Temple's bound for He₂H₆⁹⁺ as a piece of the triangular lattice

Nuclei 1–8, of charges 1, 2, 1, 1, 1, 1, 2, 1, are fixed in the xy plane at (0,0), (0,2), (0,4), (1,1), (1,3), (2,0), (2,2) and (2,4), with x in units of 0.5 and y in units of 0.5√3. An electron in ℝ³, at distances r₁, …, r₈ from them, has H = −½Δ − 1/r₁ − 2/r₂ − 1/r₃ − 1/r₄ − 1/r₅ − 1/r₆ − 2/r₇ − 1/r₈ in atomic units. We enclose its ground energy E from a trial function's mean ⟨H⟩ and variance σ².

Bounds are rounded outwards (lower ones down, upper ones up), and gaps come from the printed numbers. Each basis's ⟨H⟩ and Eckart's numerator are rounded up, and ρ and Eckart's denominator down.

The point group D₂h makes the sites within {1,3,6,8}, {2,7} and {4,5} equivalent. The distances, which the sums use unrounded, are
site | to 1 | to 2 | to 3 | to 4 | to 5 | to 6 | to 7 | to 8 | others' charge/distance, summed | ⟨H⟩ in its 1s orbital
1 | 0 | 1.73 | 3.46 | 1 | 2.65 | 1 | 2 | 3.61 | 5.10 | −4.89
2 | 1.73 | 0 | 1.73 | 1 | 1 | 2 | 1 | 2 | 6.15 | −7.93
4 | 1 | 1 | 2.65 | 0 | 1.73 | 1 | 1 | 2.65 | 7.33 | −6.15

The ground state has no node, so the group leaves it unchanged, and all trial functions below are invariant too. If ρ is at most the next level of that symmetry, then ⟨(H−E)(H−ρ)⟩ ≥ 0, so E ≥ ⟨H⟩ − σ²/(ρ − ⟨H⟩) once ⟨H⟩ < ρ. Birman–Schwinger with N Sturmian shells on each of the 8 sites and a bounded tail certifies these floors under the first three such levels:
N | lowest | second | third | time
2 | −11.6 | −8.75 | −8.06 | 30 ms
4 | −9.12 | −6.20 | −4.55 | 20 ms
6 | −8.86 | −5.76 | −4.23 | 50 ms
8 | −8.82 | −5.68 | −4.19 | 80 ms
12 | −8.80 | −5.66 | −4.18 | 1.5 s
15 | −8.790 | −5.648 | −4.179 | 4.7 s
So take ρ = −5.65.

As a first trial function u, add up
10e^(−2.5rᵢ²) + 6e^(−15rᵢ²) for i = 2,7;
e^(−0.5rᵢ²) + 4e^(−2.5rᵢ²) + e^(−15rᵢ²) for i = 4,5.
With T = −½Δ and V = T − H, normalized u has ⟨T⟩ = 2.33, ⟨V⟩ = 10.99, ‖Tu‖² = 18.01, 2⟨Tu,Vu⟩ = 76.09 and ⟨V²⟩ = 138.28. So ⟨H⟩ is in [−8.67, −8.66] and σ² = ‖Hu‖² − ⟨H⟩² ≈ 18.01 − 76.09 + 138.28 − 75.00, from unrounded integrals, is at most 5.21, which gives E ≥ −8.67 − 5.21/3.01 ≥ −10.5.

Now give each site Gaussians with exponents 0.12×2.5ʲ, j = 0–31 for s, 1–10 for p, 1–6 for d and 2–4 for f, and keep their combinations of that symmetry; the interval integrals take 26 s. Temple uses the Ritz vector, and Lehmann's bound is Temple's maximized over the basis, which grows in j or in angular momentum, whichever gives the smaller σ². The split is the percentage of σ² within 0.05 of a site, from 0.05 to 0.5, and beyond 0.5 (uncertified).
basis | size | ⟨H⟩ | σ² ≤ | split | Temple | Lehmann | its gap/(−E)
s, j≤3 | 12 | −8.536 | 6.73 | 34/53/13 | −10.87 | −9.90 | 16%
s, j≤6 | 21 | −8.697 | 4.14 | 72/20/8 | −10.06 | −9.33 | 7.2%
s, j≤10 | 33 | −8.702 | 1.35 | 50/26/24 | −9.15 | −8.95 | 2.8%
sp, j≤10 | 73 | −8.782 | 0.692 | 94/4/2 | −9.01 | −8.90 | 1.3%
sp, j≤15 | 88 | −8.7823 | 0.111 | 65/22/13 | −8.818 | −8.806 | 0.27%
sp, j≤20 | 103 | −8.7823 | 0.0477 | 18/52/30 | −8.798 | −8.793 | 0.12%
spd, j≤20 | 145 | −8.78379 | 0.00868 | 82/11/7 | −8.7866 | −8.7862 | 0.027%
spd, j≤25 | 160 | −8.783793 | 0.00262 | 40/38/22 | −8.78463 | −8.78438 | 0.0067%
spdf, j≤25 | 184 | −8.783817 | 0.00103 | 76/14/10 | −8.78415 | −8.78410 | 0.0032%
spdf, j≤31 | 202 | −8.7838179 | 0.000356 | 31/42/27 | −8.783932 | −8.783891 | 0.00083%
In the last row Temple's bound is 0.000356/3.13 ≈ 0.00011 under ⟨H⟩, and beats the Sturmian floor −8.790.

Raising the top exponent from 1144 to 111759 divides σ² by 6.2 and lifts Temple's bound by 0.19, while the unrounded ⟨H⟩ moves by 2×10⁻⁵. A missing cusp costs variance in proportion to (charge × ψ)² at the site. The best ψ has |ψ| = 0.051 at {1,3,6,8}, |ψ| = 1.2 at {2,7} and |ψ| = 0.44 at {4,5}, which, counting every site, predicts shares of <1%, 97% and 3%; within 0.05 of the sites, the row sp, j≤10 has <1%, 97% and 3%. In the row s, j≤6, Lehmann's vector cuts Temple's error, measured from −8.7838179, 2.3-fold although only 51% of it is the wanted state; 48% is the last row's second Ritz state, at −5.64.

Leaving out some of the 202 functions moves the two unrounded bounds as follows:
left out | ⟨H⟩ rises by | Lehmann falls by
j>10 | 2.1×10⁻⁵ | 0.10
exponents up to 0.3 | 4.2×10⁻⁶ | 1.2×10⁻⁵
p | 0.0019 | 0.013
d | 0.0011 | 0.0061
f | 2.4×10⁻⁵ | 0.00028
those on {1,3,6,8} | 0.00020 | 0.00018
those on {2,7} | 0.16 | 0.041
those on {4,5} | 0.0076 | 0.015

With ρ = −8.75 from N = 2, Temple's last gap would be 0.011 in place of 0.00011. Ignoring symmetry, ρ couldn't exceed the first excited level, about −6.56 (uncertified), which would widen the gap at least 1.4-fold. Lehmann's method with two levels under ρ = −4.18 gives E ≥ −8.783868. Its floor for the second level of this symmetry, with the second Ritz value, puts that level in [−5.643482, −5.643407], which is [3.14033, 3.14047] above E. By Eckart's inequality, at most (⟨H⟩ − E)/(ρ − E) ≤ 5.1×10⁻⁵/3.13 ≤ 1.7×10⁻⁵ of the last Ritz vector's squared norm lies outside the true state. Altogether −8.783868 ≤ E ≤ −8.7838179.